Testing a local energy with a kink for a quadratic-plus-cubic potential on the line

A particle on the line has H = −d²/dx² + V with V = |x|³ − x² (ħ²/2m = 1). E₀ is its lowest energy. It is claimed that ξ = exp(3|x|/2 − 31x²/32) has Hξ/ξ ≥ C = −5/16 for x ≠ 0, and hence that E₀ ≥ C. Check the argument and its conclusion.

Bounds are rounded outwards (lower ones down, upper ones up). Gaps and percentages come from the rounded numbers as printed.

The ground state has no node, so work among even states. By symmetry all formulas are written for x > 0.

With W = −ξ′/ξ = 31x/16 − 3/2 and U = V + W′ − W²,
  W′ = 31/16 and W² = 961x²/256 − 93x/16 + 9/4
  U = x³ − 1217x²/256 + 93x/16 − 5/16
  U + 5/16 = x³ − 1217x²/256 + 93x/16 = x(x − 1217/512)² + 42623x/262144 ≥ 0
so the premise is right. But W jumps from 3/2 to −3/2 at the origin, which adds −3δ(x) to U. The argument proves only H + 3δ(x) ≥ −5/16.

For real W(x), integrating ‖ψ′ + Wψ‖² by parts gives H = A†A + U, with A = d/dx + W and U = V + W′ − W² (W(0) = 0 leaves no boundary term). As A†A ≥ 0, E₀ ≥ inf U, and a number lies under U if the difference can be written with no negative term. With W = ax, U = x³ − (a² + 1)x² + a, and inf U is largest near a = 0.604. For W = x/2,
  W′ = 1/2 and W² = x²/4
  U = x³ − 5x²/4 + 1/2
  U − 1/6 = x³ − 5x²/4 + 1/3 = x(x − 1)² + (3/4)(x − 2/3)² ≥ 0
so E₀ ≥ 1/6 > 0.166. That exceeds C, so the conclusion happens to be true.

Upper bound. The mean energy of any trial state is at least E₀. The state ψ = e^(−a²x²/2) has ⟨xⁿ⁺²⟩/⟨xⁿ⟩ = (n + 1)/(2a²) and ⟨x⟩ = 1/(√π·a), and kinetic energy a²/2. So ⟨H⟩ = a²/2 + 1/(√π·a³) − 1/(2a²), which has a minimum near a = 0.944, and a = 1 gives E₀ ≤ 1/2 + 1/√π − 1/2 = 1/√π < 0.565.

So 0.166 ≤ E₀ ≤ 0.565, a gap of 58% of the zero-point energy (0.685). Numerically (uncertified) E₀ ≈ 0.5364. On the same scale the lower bound misses it by 54%, and the upper by 4.2%. C = −0.3125 lies below the numerical E₀ by 124% of that scale.